Magnetization curves of an Ising model on the centred rectangular lattice, with J₁, J₂, J₃ and J₅

The infinite centred rectangular lattice consists of the integer points (x, y) with x + y even, with metric R² = x² + 2y². Each site has a spin σ = ±1, and H = Σ J σᵢσⱼ, counting each pair once, with couplings labelled by symmetry class.

class | R² | example | pairs per site
1 | 3 | (0,0) to (1,1) | 2
2 | 4 | (0,0) to (2,0) | 1
3 | 8 | (0,0) to (0,2) | 1
5 | 12 | (0,0) to (2,2) | 2

Bound the least energy per site E₀ at each magnetization M from 0 to 1, for (J₁, J₂, J₃, J₅) = (8, 5, −3, 1), (20, 15, 7, 2), (3, 3, 2, 1), (8, 4, 2, 1), (8, 1, 8, 3), (2, 1, 1, 1), (20, 5, 8, 19) and (−20, 13, 14, 9).

With spatial averages M = ⟨σ⟩ and C = ⟨σᵢσⱼ⟩, the energy per site is E = 2J₁C₁ + J₂C₂ + J₃C₃ + 2J₅C₅. An inequality that holds in every state of a small cluster can be averaged over all the cluster's symmetry images. That makes it a linear constraint on these moments in any configuration, periodic or not. Below, a, b, c, … are the values on a cluster's sites, in order, and brackets give the classes of their pairs. Coexisting domains of two structures attain the chord between their points (M, E). Kanamori's method proves a chord to be E₀ by writing E minus the chord as a sum of nonnegative terms.

For (8, 5, −3, 1), E = 16C₁ + 5C₂ − 3C₃ + 2C₅. A search of periodic cells suggests these structures, with moments (M, C₁, C₂, C₃, C₅):
I: σ = −1 only where x ≡ 0 mod 2 (2-site cell); (0, −1, 1, 1, 1); E = −12
II: σ = −1 only where x ≡ 0 mod 3 (3-site cell); (1/3, −1/3, −1/3, 1, −1/3); E = −32/3
III: σ = +1 everywhere; (1, 1, 1, 1, 1); E = 20

On the pair a (0,0), b (1,1) [in class 1], L₁ = ⟨(1−a)(1−b)⟩ = 1 − 2M + C₁ ≥ 0.
On the straight row a (0,0), b (1,1), c (2,2) [ab, bc in class 1; ac in 5], ⟨(a+b+c)²⟩ = 3 + 4C₁ + 2C₅ ≥ 1, as the sum is odd, so L₂ = 1 + 2C₁ + C₅ ≥ 0.
On (0,0), (2,0), (1,1) [ac, bc in 1; ab in 2], (a+b+c)² ≥ 1 gives L₃ = 1 + 2C₁ + C₂ ≥ 0.
Chord I–II is exact, as E − (4M − 12) = 2L₁ + 2L₂ + 5L₃ + 3(1 − C₃) ≥ 0.
On (0,0), (2,2) [in class 5], L₄ = ⟨(1−a)(1−b)⟩ = 1 − 2M + C₅ ≥ 0.
On (0,0), (2,0) [in class 2], L₅ = ⟨(1−a)(1−b)⟩ = 1 − 2M + C₂ ≥ 0.
Chord II–III is exact, as E − (46M − 26) = 16L₁ + 2L₄ + 5L₅ + 3(1 − C₃) ≥ 0.

So in a field, with energy E − hM, M = 0 for 0 < h < 4, M = 1/3 for 4 < h < 46 and M = 1 for h > 46. A linear program at fixed M also bounds E₀, starting from the range that the one-site moment leaves each term alone (Fréchet's inequalities). The table gives its bound at the M of I and II as larger clusters are admitted, and the worst gap there, relative to the 116/9 by which II beats a random arrangement with the same M, which has E = 20/9.

M | 0 | 1/3 | gap
each term alone (Fréchet) | −26 | −32/3 | 109%
plus L on ≤ 3 sites | −12 | −32/3 | 0

For (20, 15, 7, 2), E = 40C₁ + 15C₂ + 7C₃ + 4C₅. The candidates are:
IV: σ = −1 only where 3x − y ≡ 0, 2 mod 8 (4-site cell); (0, −1/2, 0, 0, 0); E = −20
V: σ = −1 only where 2x + y ≡ 0, 2 mod 5 (5-site cell); (1/5, −1/5, −3/5, 1/5, −1/5); E = −82/5
II: M = 1/3, E = −38/3
VI: σ = −1 only where 3x − y ≡ 0 mod 8 (4-site cell); (1/2, 0, 0, 0, 1/2); E = 2
VII: σ = −1 only where 2x + y ≡ 0 mod 5 (5-site cell); (3/5, 1/5, 1/5, 1/5, 1/5); E = 66/5
III: M = 1, E = 66

On the rhombus a (1,−1), b (0,0), c (2,0), d (1,1) [ab, ac, bd, cd in 1; bc in 2; ad in 3], ⟨(a+b+c+d−1)²⟩ = 5 − 8M + 8C₁ + 2C₂ + 2C₃ ≥ 1, so L₆ = 2 − 4M + 4C₁ + C₂ + C₃ ≥ 0.
On a (0,0), b (2,0), c (1,1), d (0,2), e (2,2) [ac, bc, cd, ce in 1; ab, de in 2; ad, be in 3; ae, bd in 5], ⟨(a+b+c+d+e)²⟩ = 5 + 8C₁ + 4C₂ + 4C₃ + 4C₅ ≥ 1, so L₇ = 1 + 2C₁ + C₂ + C₃ + C₅ ≥ 0.
On the sites of L₇, ⟨(a+b+2c+d+e−1)²⟩ = 9 − 12M + 16C₁ + 4C₂ + 4C₃ + 4C₅ ≥ 1, so L₈ = 2 − 3M + 4C₁ + C₂ + C₃ + C₅ ≥ 0.
Chord IV–V is exact, as E − (18M − 20) = 8L₃ + 3L₆ + 2L₇ + 2L₈ ≥ 0.
Chord V–II is exact, as E − (28M − 22) = 6L₃ + 2L₅ + 3L₆ + 4L₈ ≥ 0.
On the sites of L₇, ⟨(a+b+c+d+e−2)²⟩ = 9 − 20M + 8C₁ + 4C₂ + 4C₃ + 4C₅ ≥ 1, so L₉ = 2 − 5M + 2C₁ + C₂ + C₃ + C₅ ≥ 0.
Chord II–VI is exact, as E − (88M − 42) = 20L₁ + 8L₅ + 3L₆ + 4L₉ ≥ 0.
On (0,0), (0,2) [in class 3], L₁₀ = ⟨(1−a)(1−b)⟩ = 1 − 2M + C₃ ≥ 0.
Chord VI–VII is exact, as E − (112M − 54) = 32L₁ + 11L₅ + 4L₉ + 3L₁₀ ≥ 0.
Chord VII–III is exact, as E − (132M − 66) = 40L₁ + 4L₄ + 15L₅ + 7L₁₀ ≥ 0.
So M = 0 for 0 < h < 18, M = 1/5 for 18 < h < 28, M = 1/3 for 28 < h < 88, M = 1/2 for 88 < h < 112, M = 3/5 for 112 < h < 132 and M = 1 for h > 132. At M = 0 the linear program's bound, with Fréchet's inequalities always kept, drops from −20 to −28 without L₃, −23 without L₆ and −22 without L₇. No other single L matters there.

For (3, 3, 2, 1), E = 6C₁ + 3C₂ + 2C₃ + 2C₅. The candidates are:
VIII: σ = −1 only where x − y ≡ 0 mod 4 (2-site cell); (0, 0, −1, −1, 1); E = −3
V: M = 1/5, E = −3
II: M = 1/3, E = −5/3
VII: M = 3/5, E = 13/5
III: M = 1, E = 13

Chord VIII–V is exact, as E + 3 = L₃ + 2L₇ ≥ 0.
Chord V–II is exact, as E − (10M − 5) = L₃ + 2L₉ ≥ 0.
Chord II–VII is exact, as E − (16M − 7) = 2L₁ + L₅ + 2L₉ ≥ 0.
Chord VII–III is exact, as E − (26M − 13) = 6L₁ + 2L₄ + 3L₅ + 2L₁₀ ≥ 0.
So M = 1/5 for 0 < h < 10, M = 1/3 for 10 < h < 16, M = 3/5 for 16 < h < 26 and M = 1 for h > 26.

For (8, 4, 2, 1), E = 16C₁ + 4C₂ + 2C₃ + 2C₅. The candidates are:
I: M = 0, E = −8
II: M = 1/3, E = −16/3
VII: M = 3/5, E = 24/5
III: M = 1, E = 24

Chord I–II is exact, as E − (8M − 8) = 2L₂ + 2L₃ + 2L₆ ≥ 0.
Chord II–VII is exact, as E − (38M − 18) = 12L₁ + 2L₅ + 2L₉ ≥ 0.
Chord VII–III is exact, as E − (48M − 24) = 16L₁ + 2L₄ + 4L₅ + 2L₁₀ ≥ 0.
So M = 0 for 0 < h < 8, M = 1/3 for 8 < h < 38, M = 3/5 for 38 < h < 48 and M = 1 for h > 48. At M = 0 the linear program's bound drops from −8 to −10 without L₂, −10 without L₃ and −10 without L₆. No other single L matters there.

For (8, 1, 8, 3), E = 16C₁ + C₂ + 8C₃ + 6C₅. The candidates are:
IX: σ = −1 only where y ≡ 0, 1 mod 4 (4-site cell); (0, 0, 1, −1, −1); E = −13
X: σ = −1 only where y ≡ 0 mod 3 (3-site cell); (1/3, −1/3, 1, −1/3, −1/3); E = −9
VII: M = 3/5, E = 31/5
III: M = 1, E = 31

On a (0,−2), b (1,−1), c (0,0), d (2,0), e (1,1), f (0,2), add these lines, whose means follow the arrows:
  −(a + c + d + f) → −4M
  ab + bc + bd + ce + de + ef → 6C₁
  cd → C₂
  ac + be + cf → 3C₃
  ad + df → 2C₅
Over 2⁶ states the least sum is −4, so L₁₁ = 4 − 4M + 6C₁ + C₂ + 3C₃ + 2C₅ ≥ 0.
Chord IX–X is exact, as E − (12M − 13) = 2L₂ + 2L₁₀ + 2L₁₁ + (1 − C₂) ≥ 0.
Chord X–VII is exact, as E − (57M − 28) = 14L₁ + 5L₄ + L₉ + 7L₁₀ ≥ 0.
Chord VII–III is exact, as E − (62M − 31) = 16L₁ + 6L₄ + L₅ + 8L₁₀ ≥ 0.
So M = 0 for 0 < h < 12, M = 1/3 for 12 < h < 57, M = 3/5 for 57 < h < 62 and M = 1 for h > 62. At M = 0 the linear program's bound drops from −13 to −15 without L₁₁. No other single L matters there.

For (2, 1, 1, 1), E = 4C₁ + C₂ + C₃ + 2C₅. The candidates are:
IV: M = 0, E = −2
XI: σ = −1 only where x + 7y ≡ 0, 2, 6, 10, 20, 24 mod 28 (14-site cell); (1/7, −1/7, −3/7, 3/7, −5/7); E = −2
II: M = 1/3, E = −4/3
VII: M = 3/5, E = 8/5
III: M = 1, E = 8

Chord IV–XI is exact, as E + 2 = L₂ + L₇ ≥ 0.
On a (1,−1), b (0,0), c (2,0), d (−1,1), e (1,1), f (0,2), g (2,2), add:
  −(a + b + c + d + e + f) → −6M
  ab + ac + bd + be + ce + df + ef → 7C₁
  bc + de → 2C₂
  ae + bf → 2C₃
  2ad + cf → 3C₅
  cd − dg → 0, in a further class 4, with R² = 11
  af − ag → 0, in a further class 7, with R² = 19
Over 2⁷ states the least sum is −4, so L₁₂ = 4 − 6M + 7C₁ + 2C₂ + 2C₃ + 3C₅ ≥ 0.
Chord XI–II is exact, as E − ((7/2)M − 5/2) = (1/4)L₂ + (1/4)L₄ + (1/2)L₁₂ ≥ 0.
Chord II–VII is exact, as E − (11M − 5) = 2L₁ + L₄ + L₉ ≥ 0.
Chord VII–III is exact, as E − (16M − 8) = 4L₁ + 2L₄ + L₅ + L₁₀ ≥ 0.
So M = 1/7 for 0 < h < 7/2, M = 1/3 for 7/2 < h < 11, M = 3/5 for 11 < h < 16 and M = 1 for h > 16.

For (20, 5, 8, 19), E = 40C₁ + 5C₂ + 8C₃ + 38C₅. The candidates are:
IX: M = 0, E = −41
XII: σ = −1 only where 7x − y ≡ 0, 2, 6, 10, 20, 24 mod 28 (14-site cell); (1/7, −1/7, 3/7, −3/7, −5/7); E = −239/7
X: M = 1/3, E = −71/3
VII: M = 3/5, E = 91/5
III: M = 1, E = 91

On a (0,−2), b (−1,−1), c (−2,0), d (0,0), e (2,0), f (1,1), g (0,2), add:
  −(c + e) − 2(a + b + d + f + g) → −12M
  2(ab + bd + df + fg) → 8C₁
  cd + de → 2C₂
  2(ad + dg) → 4C₃
  2bf + ac + ae + cg + eg → 6C₅
Over 2⁷ states the least sum is −8, so L₁₃ = 4 − 6M + 4C₁ + C₂ + 2C₃ + 3C₅ ≥ 0.
Chord IX–XII is exact, as E − (48M − 41) = 12L₂ + 15L₄ + 2L₇ + 3L₁₃ ≥ 0.
Chord XII–X is exact, as E − (55M − 42) = (21/2)L₂ + (31/2)L₄ + L₁₂ + 3L₁₃ ≥ 0.
Chord X–VII is exact, as E − (157M − 76) = 30L₁ + 33L₄ + 5L₉ + 3L₁₀ ≥ 0.
Chord VII–III is exact, as E − (182M − 91) = 40L₁ + 38L₄ + 5L₅ + 8L₁₀ ≥ 0.
So M = 0 for 0 < h < 48, M = 1/7 for 48 < h < 55, M = 1/3 for 55 < h < 157, M = 3/5 for 157 < h < 182 and M = 1 for h > 182. At M = 0 the linear program's bound drops from −41 to −375/7 without L₂ and −42 without L₇. No other single L matters there.

For (−20, 13, 14, 9), E = −40C₁ + 13C₂ + 14C₃ + 18C₅. The candidates are:
XIII: σ = −1 only where x − y ≡ 0, 2 mod 8 (4-site cell); (0, 1/2, 0, 0, 0); E = −20
XIV: σ = −1 only where 5x − y ≡ 0, 2, 6, 20 mod 24 (12-site cell); (1/3, 1/3, 0, 0, −1/3); E = −58/3
III: M = 1, E = 5

On the sites of L₂, (a−b+c)² ≥ 1 gives L₁₄ = 1 − 2C₁ + C₅ ≥ 0.
On the sites of L₇, ⟨(a+b−c+d+e)²⟩ = 5 − 8C₁ + 4C₂ + 4C₃ + 4C₅ ≥ 1, so L₁₅ = 1 − 2C₁ + C₂ + C₃ + C₅ ≥ 0.
On a (0,−2), b (2,−2), c (1,−1), d (0,0), e (2,0), f (1,1), g (0,2), k (2,2), add:
  c + f − (a + b + d + e + g + k) → −4M
  −2(ac + bc + cd + ce + df + ef + fg + fk) → −16C₁
  ab + de + gk → 3C₂
  ad + be + cf + dg + ek → 5C₃
  ae + bd + dk + eg → 4C₅
Over 2⁸ states the least sum is −8, so L₁₆ = 8 − 4M − 16C₁ + 3C₂ + 5C₃ + 4C₅ ≥ 0.
Chord XIII–XIV is exact, as E − (2M − 20) = (9/2)L₁₄ + (23/2)L₁₅ + (1/2)L₁₆ ≥ 0.
On the sites of L₇, ⟨(a+b−c+d+e−2)²⟩ = 9 − 12M − 8C₁ + 4C₂ + 4C₃ + 4C₅ ≥ 1, so L₁₇ = 2 − 3M − 2C₁ + C₂ + C₃ + C₅ ≥ 0.
Chord XIV–III is exact, as E − ((73/2)M − 63/2) = (9/2)L₁₄ + (1/2)L₁₆ + (23/2)L₁₇ ≥ 0.
So M = 0 for 0 < h < 2, M = 1/3 for 2 < h < 73/2 and M = 1 for h > 73/2. At M = 0 the linear program's bound drops from −20 to −127/5 without L₁₄, −209/7 without L₁₅ and −23 without L₁₆. No other single L matters there.

The searches whose results were kept took 0.4 s, with candidate clusters and inequalities already listed.